Random pinning in a harmonic square-kagome lattice: the zero-point energy

Atoms of mass 1 (A) and 4 (B) on the infinite square-kagome lattice (a square array of squares of A sites, whose facing sides form triangles with a shared tip B) have one displacement x each. An A site (2/3 of all) has 2 square bonds and 2 tip bonds, and a B site has 4 tip bonds. A bond costs ½K(x_i − x_j)², with K = 1 (square) and 3 (tip), and each site has a tether ½x². Independently, with probability 1/3, each tether is removed.
Bound the quantum ground-state energy per atom, e, with ħ = 1.

Bounds and ranges, including those in percent, are rounded outwards (lower ends down, upper ends up). Gaps and other percentages come from the printed bounds.

Let ξ = 1 or 0 be the factor on a tether's stiffness, so that ξ_k = ⟨ξᵏ⟩ = 2/3 for every k ≥ 1. With D the force-constant matrix in mass-weighted coordinates, e = ½ tr √D per atom. This is 1.258370 to 1.258371 if every ξ = 1, and 1.176933 to 1.176970 if every ξ = 0. It is jointly concave in the ξ's and, as a trace norm, jointly convex in their square roots. By Jensen's inequality, the uniform crystal with ξ = 2/3 gives e ≤ 1.2326, and that with ξ = 4/9 = ⟨√ξ⟩² gives e ≥ 1.2147. Raising one ξ lowers D^(−1/2), and with it the slope of e in any other, so e is also concave in the probability. Two pure domains thus give e ≥ 2/3 × 1.258370 + 1/3 × 1.176933 ≥ 1.2312.

At most μ₀ = 1 mode per atom can have ω > 0. The moments μ_k = tr Dᵏ per atom are sums over closed walks on the atoms. Staying has the weight (8 + ξ)/m on A and (12 + ξ)/m on B, and stepping along a bond −K/m. Using one tether j times brings a factor ξ_j:
μ₁ = 19/3 + ¾ξ₁ = 41/6
μ₂ = 53 + (67/6)ξ₁ + (11/16)ξ₂ = 4385/72
μ₃ = 1417/3 + (291/2)ξ₁ + (259/16)ξ₂ + (43/64)ξ₃ = 55735/96
μ₄ = 8605/2 + (5236/3)ξ₁ + (6605/24)ξ₂ + (17/3)ξ₁² + (1027/48)ξ₃ + (171/256)ξ₄ = 19584307/3456

Now 2e sums ω over the modes, and μ_k sums ω²ᵏ. By Hölder's inequality, e ≤ ½√(μ₀μ₁) ≤ 1.3071 and e ≥ ½√(μ₁³/μ₂) ≥ 1.1444. Polynomials that are nonnegative for ω ≥ 0 and have no odd power beyond ω, summed over the modes, do better:
(ω − 1.5)²(ω − 3)²(ω² + 9ω + 24.75) = ω⁶ − 27ω⁴ + 379.6875ω² − 820.125ω + 501.1875 ≥ 0, so 1640.25e ≤ 501.1875μ₀ + 379.6875μ₁ − 27μ₂ + μ₃, or e ≤ 1.2388.
ω(ω − 2)²(ω − 3)²(31ω³ + 310ω² + 1111ω + 1500) = 31ω⁸ − 842ω⁶ + 8623ω⁴ − 50004ω² + 54000ω ≥ 0, so 108000e ≥ 50004μ₁ − 8623μ₂ + 842μ₃ − 31μ₄, or e ≥ 1.2009.

Such polynomials with n double roots need the moments up to μ_2n, and the best roots are Gauss nodes. The moments are exact, from an expansion in the fluctuations of ξ with the listed number of terms.
n | μ_2n/μ_(2n−1) | terms | e ≥ | e ≤ | gap/upper bound | seconds from n − 1 to n
2 | 9.76 | 43 | 1.206 | 1.238 | 2.6% | 0.003
3 | 9.99 | 135 | 1.2256 | 1.2335 | 0.64% | 0.003
4 | 10.2 | 403 | 1.2285 | 1.2324 | 0.32% | 0.006
5 | 10.3 | 1152 | 1.23073 | 1.23198 | 0.10% | 0.009
6 | 10.4 | 3228 | 1.23119 | 1.23189 | 0.057% | 0.02
8 | 10.5 | 24252 | 1.231685 | 1.231828 | 0.012% | 0.2
10 | 10.6 | 176179 | 1.231789 | 1.231819 | 0.0024% | 2
12 | 10.7 | 1253985 | 1.231810 | 1.231817 | 0.00057% | 13
In all, 1.231810 ≤ e ≤ 1.231817.

The random mixture lies 0.046% to 0.049% above two pure domains. At other probabilities, with n = 12:
probability | μ₁ | μ₂ | e ≥ | e ≤ | excess over domains
0.1 | 841/120 | 63.66875 | 1.250443 | 1.250445 | 0.016% to 0.018%
0.25 | 331/48 | 61.890625 | 1.238488 | 1.238493 | 0.037% to 0.039%
0.5 | 161/24 | 5657/96 | 1.218360 | 1.218377 | 0.056% to 0.060%
0.75 | 313/48 | 10745/192 | 1.197877 | 1.197949 | 0.046% to 0.055%
0.9 | 769/120 | 26009/480 | 1.185307 | 1.185479 | 0.01% to 0.04%